Classical spins with Dzyaloshinskii–Moriya terms on the diamond lattice, with J₁ and D₁

The infinite diamond lattice has sites (0,0,0), (1,1,1), repeated with periods (2,2,0), (2,0,2) and (0,2,2), with metric R² = x² + y² + z². Each site has a classical unit vector S in three dimensions, and each pair of class 1 has the energy J₁ S·S′ + D₁ n·(S×S′). For the separation (x, y, z) from S to S′, n is the shortest integer vector along it.

class | R² | example | pairs per site
1 | 3 | (0,0,0) to (1,1,1) | 2

Bound the ground-state energy per site, E₀, for (J₁, D₁) = (−1, 1), (−1, 2), (4, 5) and (1, −1).

Decimal bounds are rounded outwards (lower ones down, upper ones up). Gaps come from the printed bounds.

The Luttinger–Tisza method relaxes |S| = 1 on every site to ⟨|S|²⟩ = 1 on average. The energy is then a quadratic form in Fourier modes, so E₀ ≥ min λ(k), where λ is the lowest eigenvalue of Λ = ½ Σ M e^(ik·r), summed over the separations r from one sublattice to another, with M the matrix of a bond S·MS′. Here k·r = ux + vy + wz, and the sublattices are those of (0,0,0) and (1,1,1). The nonzero upper entries are
Λ(1x,2x) = Λ(1y,2y) = Λ(1z,2z) = 2J₁(cos u cos v cos w − i sin u sin v sin w)
Λ(1x,2y) = 2D₁(i cos u cos v sin w − sin u sin v cos w)
Λ(1x,2z) = −2D₁(i cos u sin v cos w − sin u cos v sin w)
Λ(1y,2x) = −2D₁(i cos u cos v sin w − sin u sin v cos w)
Λ(1y,2z) = −2D₁(cos u sin v sin w − i sin u cos v cos w)
Λ(1z,2x) = 2D₁(i cos u sin v cos w − sin u cos v sin w)
Λ(1z,2y) = 2D₁(cos u sin v sin w − i sin u cos v cos w)

Symmetric points of the zone, with some exact eigenvalues, are:
k₁ = (0°, 0°, 0°): −2J₁ (×3), 2J₁ (×3)
k₂ = (90°, 0°, 0°): −2D₁ (×2), 0 (×2), 2D₁ (×2)
k₃ = (90°, 45°, 0°): −2D₁ (×2), 0 (×2), 2D₁ (×2)
k₄ = (45°, 45°, 45°): −J₁, J₁, and four more

For (−1, 1), the largest singular value of M is 2 in class 1, so term by term E₀ ≥ −2·2 = −4.
In floating point, λ = −2, −2, −2, −2 at the symmetric points. The least found is −2.8284, at k = (45°, 0°, 0°). A grid of N steps along each reciprocal period misses at most B(2π/N)²/8, where B sums bounds on Λ's second derivatives in those phases. With B = 27/8, the grids N = 8, 64, 8192 (refined only where needed, in interval arithmetic) each have the least λ = −2.8284, and so prove E₀ ≥ −3.09, −2.8325, −2.8285, in 3 s.
Coplanar spins at azimuth k·r + φ on the site at r (one φ for each sublattice), with k = (0°, 0°, −45°), φ = (0°, 0°), all at polar angle 90° (as whenever none is given), turning right-handedly about (0,0,1) and averaged over a common phase, have energies per site, coupling by coupling, of (−1.4142, −1.4142) and E ≤ −2.8284. So −2.8285 ≤ E₀ ≤ −2.8284. Relative to the size of the upper bound, the gaps were 41% (terms) and 0.0035% (Luttinger–Tisza, all from the grid and rounding).

For (−1, 2), the largest singular value of M is √13 in class 1, so term by term E₀ ≥ −2·√13 ≥ −7.22.
Here λ = −2, −4, −4, −3.6056 at the symmetric points. The least found is −4.4721, at k = (63.4°, 0°, 0°). With B = 45/8, the grids N = 8, 64, 8192 have the least λ = −4.4609, −4.4714, −4.4721, and so prove E₀ ≥ −4.90, −4.4782, −4.4722, in 3 s.
Coplanar spins, optimized in the 6-site cell with periods (2,2,0), (2,−2,0), (2,0,6) (directions not listed), have energies (−1.0000, −3.4641) and E ≤ −4.4641. Coplanar spins with k = (0°, −63.4°, 0°), φ = (0°, 0°), turning right-handedly about (0,1,0) and averaged over a common phase, have energies (−0.8955, −3.5766) and E ≤ −4.4721. So −4.4722 ≤ E₀ ≤ −4.4721. The gaps were 61% (terms) and 0.0022% (Luttinger–Tisza, all from the grid and rounding).

For (4, 5), the largest singular value of M is √91 in class 1, so term by term E₀ ≥ −2·√91 ≥ −19.08.
Here λ = −8, −10, −10, −9.5394 at the symmetric points. The least found is −12.8062, at k = (51.3°, 0°, 0°). With B = 63/4, the grids N = 8, 64, 8192 have the least λ = −12.7279, −12.8053, −12.8062, and so prove E₀ ≥ −14.0, −12.825, −12.8063, in 3 s.
Coplanar spins, optimized in the 8-site cell with periods (2,2,0), (2,−2,0), (0,0,8) (directions not listed), have energies (−5.65685, −7.07107) and E ≤ −12.7279. Coplanar spins with k = (51.3°, 0°, 0°), φ = (0°, 180°), turning right-handedly about (1,0,0) and averaged over a common phase, have energies (−5.0019, −7.8043) and E ≤ −12.8062. So −12.8063 ≤ E₀ ≤ −12.8062. The gaps were 49% (terms) and 0.00078% (Luttinger–Tisza, all from the grid and rounding).

For (1, −1), the largest singular value of M is 2 in class 1, so term by term E₀ ≥ −2·2 = −4.
Here λ = −2, −2, −2, −2 at the symmetric points. The least found is −2.8284, at k = (45°, 0°, 0°). With B = 27/8, the grids N = 8, 64, 8192 each have the least λ = −2.8284, and so prove E₀ ≥ −3.09, −2.8325, −2.8285, in 3 s.
Coplanar spins with k = (0°, 0°, −45°), φ = (0°, 180°), turning right-handedly about (0,0,1) and averaged over a common phase, have energies (−1.4142, −1.4142) and E ≤ −2.8284. So −2.8285 ≤ E₀ ≤ −2.8284. The gaps were 41% (terms) and 0.0035% (Luttinger–Tisza, all from the grid and rounding).